Five pairs in 10 levels of a rectangular box, with constant pairing

A grain has 10 twofold levels at ε₁, …, ε₁₀ = 0, 0.3, 1.6, 2.6, 5, 5.1, 7.1, 7.4, 8.1, 9. With b_i† creating a pair in level i and n_i = b_i†b_i = 0 or 1, H = Σ 2ε_i n_i − Σ G_ij b_i†b_j, where G_ij = 0.8 for all i and j. Bound the lowest energy E of 10 electrons that are all paired (252 states).

Bounds are rounded outwards (lower ones down, upper ones up). Gaps come from the printed numbers.

The best single filling of five levels gives E ≤ 19 − 4 = 15. Second-order perturbation theory lowers that by 0.8²/0.2 + 0.8²/4.2 + 0.8²/4.8 + 0.8²/5 + … (25 terms) ≈ 4.803, to 10.197, which the bounds below show to be over E. ⟨H⟩ is linear in the positive matrix P_ij = ⟨b_i†b_j⟩ of trace 5, and a single pair's energies are ≥ −3.05, 0.31, 2.42, 4.61, …, so E ≥ 5·(−3.05) = −15.25. Yang's cap of 5·6/10 = 3 on P's eigenvalues gives E ≥ 3·(−3.05) + 2·0.31 ≥ −8.53.

Projected BCS gives E ≤ 10.052 and diagonalization gives E ≤ 9.988, a gain of 5.012 on the single filling, and gaps are shares of that. Minimizing ⟨H⟩ under more and more conditions that every state obeys (⪰ 0 marks a Gram matrix) gives lower bounds:
(1) P ⪰ 0, ⟨n_i⟩ ≤ 1 and Σ⟨n_i⟩ = 5 (55 moments, 30 ms): E ≥ −11.067, gap 420%. This optimum has |P(1,2)| = 1.00, above √((1 − ⟨n₁⟩)(1 − ⟨n₂⟩)) = √((1 − 1.00)(1 − 1.00)), which (2) forbids.
(2) Holes, ⟨b_i b_j†⟩ ⪰ 0 (55 moments, 30 ms): E ≥ 5.600, gap 88%.
(3) Positive density matrices for all 45 sets of two levels (100 moments, 0.1 s): E ≥ 5.600, no gain to these digits.
(4) ⟨n_i n_j⟩ ⪰ 0 and Σ_j ⟨n_i n_j⟩ = 5⟨n_i⟩ (100 moments, 0.1 s): E ≥ 9.776, gap 4.2%. This optimum violates (5), with the eigenvalue −0.013 at k = 6.
(5) The 20 matrices ⟨m b_i†b_j + (1 − m) b_j b_i†⟩ ⪰ 0, with m = n_k or 1 − n_k and i, j ≠ k (100 moments, 0.2 s): E ≥ 9.776, no gain to these digits.
(6) Both halves of (5) separately, with Σ_(k≠i,j) ⟨n_k b_i†b_j⟩ = 4 P_ij for i ≠ j (460 moments, 0.4 s): E ≥ 9.792, gap 3.9%.
At (5), dropping (2) gives 9.650, (3) gives 6.294 and (4) gives 8.278.

Some of the moments at some of these optima (uncertified), beside the trial states':
optimum | (1) | (2) | (4) | (6) | projected BCS | diagonalization
⟨n₁⟩ | 1.00 | 0.70 | 0.93 | 0.93 | 0.93 | 0.93
⟨n₂⟩ | 1.00 | 0.66 | 0.92 | 0.92 | 0.93 | 0.93
⟨n₃⟩ | 1.00 | 0.50 | 0.88 | 0.88 | 0.89 | 0.89
⟨n₄⟩ | 1.00 | 0.50 | 0.84 | 0.83 | 0.83 | 0.84
⟨n₅⟩ | 0.28 | 0.50 | 0.48 | 0.48 | 0.47 | 0.48
⟨n₆⟩ | 0.27 | 0.50 | 0.45 | 0.45 | 0.45 | 0.45
⟨n₇⟩ | 0.14 | 0.50 | 0.16 | 0.16 | 0.17 | 0.16
⟨n₈⟩ | 0.13 | 0.50 | 0.14 | 0.14 | 0.15 | 0.14
⟨n₉⟩ | 0.10 | 0.38 | 0.11 | 0.11 | 0.11 | 0.11
⟨n₁₀⟩ | 0.08 | 0.26 | 0.08 | 0.08 | 0.08 | 0.08
P(5,1) | 0.53 | 0.39 | 0.13 | 0.14 | 0.15 | 0.14
P(5,4) | 0.53 | 0.50 | 0.20 | 0.21 | 0.23 | 0.22
P(5,6) | 0.28 | 0.50 | 0.42 | 0.40 | 0.32 | 0.34
P(5,7) | 0.20 | 0.50 | 0.22 | 0.22 | 0.22 | 0.22
P(5,10) | 0.15 | 0.36 | 0.14 | 0.14 | 0.16 | 0.16
P's top eigenvalue | 5.00 | 4.34 | 1.96 | 1.96 | 1.93 | 1.93

In all, E is 9.792 to 9.988, with the lower bound from step (6), whose own certificate isn't printed. Other sectors are bounded by separate runs of step (6) and of the trial states. A single electron added to level 6 blocks it and brings ε = 5.1, for an energy of 17.475 to 17.579, while 5 pairs have 9.792 to 9.988 and 6 have 19.944 to 20.115. The first minus the mean of the other two, an odd–even difference, is 2.423 to 2.711, so an unpaired electron in this level costs energy.